Is there a gap in a qutrit chain with the moves 01 ↔ 20, 02 ↔ 10 and 11 ↔ 22?

Each site of an infinite chain has the states |0⟩, |1⟩, |2⟩, and H = Σhᵢ, where hᵢ acts on 2 consecutive sites as P₁ + P₂ + P₃ + (1/2)P₄, with orthogonal projectors on
P₁: 2|01⟩ − |20⟩
P₂: 2|02⟩ + 3|10⟩
P₃: |11⟩ − |22⟩
P₄: |12⟩
Bound Δ, the infimum of the positive spectrum over all finite defects and domain walls between zero-energy states.

All bounds are rounded outwards (lower ones down, upper ones up). The percentage width comes from the printed bounds, as does the factor after “at least”, which is rounded down.

The moves conserve the count N(1) + N(2). Up to period 3, the repeating pattern on which no term acts is 0.

Upper bounds. H maps a finite defect in such patterns only to other shapes and positions of it, and any positive level among these is at least Δ (z is the Bloch phase per step, tried at ±1). A search of hundreds of defects for low levels gave this example:
- …000 1 000… and …000 2 000… form a closed class, which travels in steps of 2. On it 65H = [[97,−26+30z⁻¹], [−26+30z,33]]. At z = −1 the lowest level is (65 − 8√65)/65 ≤ 0.00772213.

On 3 sites, h₁+h₂ splits the strings on which it acts into connected classes:
001 020 100: [[52,−26,0], [−26,33,30], [0,30,45]]/65, characteristic polynomial x(65x² − 130x + 61), eigenvalues 0, (65 − 2√65)/65, (65 + 2√65)/65
002 010 200: [[20,30,0], [30,97,−26], [0,−26,13]]/65, characteristic polynomial x(65x² − 130x + 29), eigenvalues 0, (65 − 6√65)/65, (65 + 6√65)/65
011 022 102 110 201 220: [[169,−65,0,0,−52,0], [−65,105,60,0,0,0], [0,60,130,60,0,0], [0,0,60,155,0,−65], [−52,0,0,0,130,−52], [0,0,0,−65,−52,91]]/130, characteristic polynomial 4225x⁶ − 25350x⁵ + 57574x⁴ − 61296x³ + 30545x² − 6098x + 256, eigenvalues 0.0560, 0.382, 0.683, 1.32, …
012 202 210: [[169,−52,0], [−52,66,60], [0,60,90]]/130, characteristic polynomial 130x³ − 325x² + 200x − 9, eigenvalues 0.0488, 0.937, 1.51
021 101 120: [[40,60,0], [60,194,−52], [0,−52,91]]/130, characteristic polynomial 130x³ − 325x² + 175x − 16, eigenvalues 0.115, 0.601, 1.78
111 122 221 (and 1 more with this spectrum): [[2,−1,−1], [−1,2,0], [−1,0,1]]/2, characteristic polynomial 8x³ − 20x² + 12x − 1, eigenvalues 0.0990, 0.777, 1.62
121 (and 1 more with this spectrum): 1/2

Lower bounds. Let εₘ be the least nonzero level of m consecutive terms with open ends. Terms more than 1 apart commute, so their products are ≥ 0, and ‖h‖ ≤ 1. Squaring the block and adding its translates, as Knabe did, then gives Δ ≥ (mεₘ − 1)/(m − 1), which no length below makes positive. More flexibly, a semidefinite program makes Σᵢⱼhᵢhⱼ/(m − |i − j|) − γΣhᵢ/m + Y⊗1 − 1⊗Y ≥ 0 on the block, where Y acts on the excited states of m − 1 terms, within each class of strings that they connect. Over all translates Y cancels and only distant products are missing, so H² ≥ γH and Δ ≥ γ.
m | largest matrix | εₘ ≥ | in the class of | unknowns in Y | γ | seconds
2 | 6 | 0.0487 | 012 | 4 | fails (≈ −0.87) | 0.03
3 | 12 | 0.0401 | 0021 | 53 | fails (≈ −0.043) | 0.04
4 | 30 | 0.0333 | 00012 | 351 | 0.00772211 | 0.2
5 | 90 | 0.0304 | 000021 | – | not run | 0.05
6 | 210 | 0.0256 | 0000012 | – | not run | 0.2

What mattered at m = 4. Each version of that inequality is limited by a worst block state (uncertified), whose products at distance 0, 1, … add up to about the best γ, in units of its energy. With Y = 0 it has 22, 44, 25, 9% of its energy on successive terms, whereas Y forces equal shares.
version | % of its energy in the leading parts of h | products by distance | γ
Y = 0 | P₃: 43, P₂: 32, P₁: 25 | 1.000, −1.414, 0.224, 0.001 | none
no products beyond distance 1 | P₁: 48, P₂: 25, P₃: 23, P₄: 4 | 0.983, −1.226 | none
full | P₁: 50, P₂: 50 | 1.0000, −0.9923, ≈0, ≈0 | 0.00772211

So 0.00772211 ≤ Δ ≤ 0.00772213, a width of under 0.001% of the upper bound. The level ε₆ exceeds Δ by a factor of at least 3.3.